An electron around a charged core in a spherical shell with a Robin wall: local-energy bounds

In effective atomic units, H = −½∇² − 1/r acts in the 3D continuum region 0.5 < r < 1.5, with ψ = 0 at r = 0.5 and ∂ψ/∂r = ½ψ at r = 1.5. Bound E, the lowest level with ℓ = 0, from both sides. Levels are counted within that sector.

Bounds, including intermediate ones, are rounded outwards (lower ones down, upper ones up). Gaps and shortfalls come from the printed numbers.

Since −1/r ≥ −2, and the lowest level without it is at least −0.2585, E ≥ −2.259.

Put r = 0.5 + x and write the radial function as f(x)/r. On 0 < x < 1,
  Hf = [−(1 + 2x)f″ − 4f]/(2 + 4x).
The boundary conditions are f(0) = 0 and f′(1) = (7/6)f(1). If f > 0 inside, E lies between the extremes of the local energy e = Hf/f (Barta). For e to stay finite, f needs f″(0) = 0.

For f = a₀ + a₁x + a₂x² + a₃x³ that means a₀ = 0, a₂ = 0 and 7a₀ + a₁ − 5a₂ − 11a₃ = 0, so f = 11x + x³ = x(11 + x²). Then e = (−25 − 6x − 2x²)/(11 + 22x + x² + 2x³), which is least at x = 0 and greatest at x = 1, so −25/11 ≤ E ≤ −11/12.

Degree 4 allows:
  f = x(6 − x² + x³) = 6x − x³ + x⁴,
  f′ = 6 − 3x² + 4x³,
  f″ = −6x + 12x²,
  (2 + 4x)·Hf = −18x − 20x³ − 4x⁴,
  e = (−9 − 10x² − 2x³)/(6 + 12x − x² − x³ + 2x⁴).
Expand both polynomials in x^j(1 − x)^(4 − j):
j | numerator | denominator | ratio
0 | −9 | 6 | −1.500
1 | −36 | 36 | −1.000
2 | −64 | 71 | −0.901
3 | −58 | 57 | −1.018
4 | −21 | 18 | −1.167
The denominators are positive, so f has no other zero and e is a weighted mean of the ratios. Rows 0 and 2 prove −1.500 ≤ E ≤ −0.901.

Degree 6 does better:
  f = x(6 − 2x² + 4x³ − 3x⁴ + x⁵) = 6x − 2x³ + 4x⁴ − 3x⁵ + x⁶,
  f′ = 6 − 6x² + 16x³ − 15x⁴ + 6x⁵,
  f″ = −12x + 48x² − 60x³ + 30x⁴,
  (2 + 4x)·Hf = −12x − 24x² − 28x³ + 74x⁴ − 48x⁵ − 4x⁶,
  e = (−6 − 12x − 14x² + 37x³ − 24x⁴ − 2x⁵)/(6 + 12x − 2x² + 5x⁴ − 5x⁵ + 2x⁶).
Expand both polynomials in x^j(1 − x)^(6 − j):
j | numerator | denominator | ratio
0 | −6 | 6 | −1.000
1 | −48 | 48 | −1.000
2 | −164 | 148 | −1.108
3 | −259 | 232 | −1.116
4 | −207 | 203 | −1.020
5 | −91 | 93 | −0.978
6 | −21 | 18 | −1.167
Rows 6 and 5 prove −1.167 ≤ E ≤ −0.978.

The next level in the sector is Δ ≈ 9.93 higher. Polynomials fitted to flatten e about a numerical solution's energy, checked exactly, give:
degree | lower | upper | gap/Δ | seconds
5 | −1.15 | −1.01 | 0.014 | 0.008
7 | −1.0824 | −1.0748 | 7.7e-4 | 0.009
9 | −1.07869 | −1.07818 | 5.1e-5 | 0.01
11 | −1.078446 | −1.078411 | 3.5e-6 | 0.01
14 | −1.07842859 | −1.07842795 | 6.4e-8 | 0.02

At E ≈ −1.078 the eigenfunction's series begins x − 0.307x³ + 0.667x⁴ − 0.772x⁵, and f/6 begins x − 0.333x³ + 0.667x⁴ − 0.5x⁵. The printed f of degree 6 has ⟨r⟩ ≈ 1.252, against 1.253 for the eigenfunction (both uncertified). Its bounds are 0.019 Δ apart, while its mean energy is only 4.3e-6 Δ above E (from unrounded values). The comparison bound falls short of the best upper bound by 0.12 Δ (potential's minimum).

Local-energy bounds on the same level with ∂ψ/∂r = −σψ at r = 1.5:
σ | lower | upper
0 | −0.3716 | −0.3715
0.7 | 0.4014 | 0.4015
7 | 2.7607 | 2.7608
∞ (ψ = 0) | 3.8965 | 3.8966
The level crosses zero between σ = 0 and 0.7.